Bounds on ground-state correlations in the Kondo lattice model on the two-leg ladder at n = 7/8

Spin-½ electrons move on an infinite one-dimensional lattice with sites A and B in each cell. Each site i also has a localized spin ½, labelled i′. Each cell's bonds, with the far end's cell offset in brackets, are of two types:
  α (legs): A–A(1), B–B(1), with t = 1
  β (rungs): A–B, with t = 0.5
Each site has three bonds.

  H = −Σ_bonds t T_ij + Σ_sites J_K S_i·S_i′,

with T_ij = Σ_σ (c†_iσ c_jσ + h.c.), n_i = n_i↑ + n_i↓ and S_i the spin at i. Here J_K = 0.5. There are n = 7/8 electrons per site, or 7/4 per cell, and e is the ground-state energy per site. What can be proved about ⟨S(A0)·S(A0′)⟩ and ⟨T(A0,B0)⟩ and about other local means, in any ground state averaged over the translations and point symmetries of H? Sites are named by position, so B1 is site B of cell 1.

Bounds and proved ranges are rounded outwards (lower ends down, upper ends up), and a tiny safety margin can shift even round values. Percentages and ratios come from the printed numbers.

Averaging also over spin rotations changes none of the means bounded here. The state's expectation values (moments) have the given density, and obey four more kinds of constraint. Minimizing and maximizing a mean over all symmetric moments that do so is a semidefinite program, whose dual certifies the range.

Positivity: ⟨O†O⟩ ≥ 0 for every O on one bond, and for all linear combinations of the following. Operators are taken from windows: those of radius 0 to 2, counted in bonds, around the site A0 hold 1, 4 and 8 sites. The largest supplies c_i; {b_i, S_i′ c_i}. That of radius 1 supplies S_i; {n_i, n_i², S_i S_i′}; c_i c_i; c†_i c_j; c_i c_j; ñ_i c_j; S_i c_j; c†_i c_j c_j; S_i S_j; c†_i c_j c_k; S_i c_l. Here a pair i, j is a bond; a triple i, j, k is any three connected sites; l is two bonds from i; ñ_i = n_i − 1; b_iσ = (2n_i,−σ − 1)c_iσ. Adjoints and all spin components are included, and an index may be primed. These involve 760 moments and give e ≥ −1.400.

Energy: a ground state lies below every trial state. Uncorrelated sites, filled at random so as to minimize just the on-site terms, have energy −21/64. A Fermi sea among frozen local spins (hardly any net spin) gives e ≤ −1.295. Matrix-product states of bond dimension 16, 40 and 100 give e ≤ −1.191, −1.253 and −1.290. So the moments' energy is held below −1.295.

Stationarity: ⟨[H, O]⟩ = 0 for every number-conserving O. A search among O of low degree gave 33 independent equations with no new moments.

Stability: the state is a ground state of H − μN for some chemical potential μ, so ⟨O†[H − μN, O]⟩ ≥ 0. This is imposed for linear combinations of one-site operators from the window of radius 1. Since μ is unknown, they have to conserve N. For Hermitian O it is the sum rule ⟨[O, [H, O]]⟩ ≥ 0, and with d_i = n_i↑ n_i↓ and X_ij = Σ_σ (c†_iσ c_jσ + h.c.) n_i,−σ:
  O = n(A0) gives 0.5⟨T(A0,B0)⟩ + 2⟨T(A0,A1)⟩ ≥ 0;
  O = d(A0) gives 0.5⟨X(A0,B0)⟩ + 2⟨X(A0,A1)⟩ ≥ 0;
  O = Sᶻ(A0) gives −(1/3)⟨S(A0)·S(A0′)⟩ + 0.125⟨T(A0,B0)⟩ + 0.5⟨T(A0,A1)⟩ ≥ 0.

The table has the proved ranges as constraints are added, and then as some are weakened again.
constraints | ⟨S(A0)·S(A0′)⟩ | ⟨T(A0,B0)⟩ | seconds
single bonds and energy | −0.570 to 0.196 | −1.751 to 1.751 | 0.2
positivity and energy | −0.337 to 0.088 | −0.154 to 0.796 | 7
+ stationarity | −0.275 to 0.053 | −0.152 to 0.781 | 7
+ stability | −0.275 to −0.027 | −0.152 to 0.781 | 7
no energy ceiling | −0.523 to 0.001 | −0.947 to 1.736 | 6
no energy ceiling and no stability | −0.533 to 0.219 | −1.747 to 1.747 | 5
For ⟨S(A0)·S(A0′)⟩, stationarity narrows the range by 23%, and stability then narrows it by 24%. With no ceiling it is 2.1 times as wide, and there stability cuts 30% of the range. For ⟨T(A0,B0)⟩, stationarity narrows the range by 1.8%. With no ceiling it is 2.9 times as wide, and there stability cuts 23% of the range.

With all constraints, and P_ij = c†_i↑ c†_i↓ c_j↓ c_j↑ + h.c., the proved ranges are these, beside uncertified values.
mean | bonds apart | proved range | best trial state
⟨d(A0)⟩ | 0 | 0.132 to 0.232 | 0.189
⟨T(A0,B0)⟩ | 1 | −0.152 to 0.781 | 0.303
⟨T(A0,A1)⟩ | 1 | 1.007 to 1.312 | 1.208
⟨T(A0,A2)⟩ | 2 | −0.156 to 0.553 | 0.217
⟨S(A0)·S(A0′)⟩ | 0 | −0.275 to −0.027 | −0.025
⟨S(A0′)·S(B0′)⟩ | 1 | −0.746 to 0.250 | 0.244
⟨S(A0)·S(B0)⟩ | 1 | −0.160 to 0.072 | −0.006
⟨S(A0′)·S(A1′)⟩ | 1 | −0.499 to 0.250 | −0.250
⟨S(A0)·S(A1)⟩ | 1 | −0.217 to −0.052 | −0.139
⟨S(A0′)·S(A2′)⟩ | 2 | −0.748 to 0.250 | 0.250
⟨S(B0)·S(A1)⟩ | 2 | −0.133 to 0.089 | −0.003
⟨S(A0)·S(A2)⟩ | 2 | −0.131 to 0.085 | −0.002
⟨n(A0) n(B0)⟩ | 1 | 0.530 to 0.969 | 0.753
⟨n(A0) n(A1)⟩ | 1 | 0.438 to 0.755 | 0.583
⟨n(A0) n(A2)⟩ | 2 | 0.440 to 1.068 | 0.759
⟨P(A0,A1)⟩ | 1 | 0.027 to 0.301 | 0.182

The sign of the spin correlation is antiferromagnetic for ⟨S(A0)·S(A0′)⟩ and ⟨S(A0)·S(A1)⟩, and left open for ⟨S(A0′)·S(B0′)⟩, ⟨S(A0)·S(B0)⟩, ⟨S(A0′)·S(A1′)⟩, ⟨S(A0′)·S(A2′)⟩, ⟨S(B0)·S(A1)⟩ and ⟨S(A0)·S(A2)⟩. The best trial state, which need not be stationary or stable, lies outside the range for ⟨S(A0)·S(A0′)⟩. The energy itself is known to 11% of the 0.967 gained over the uncorrelated sites: −1.400 ≤ e ≤ −1.295.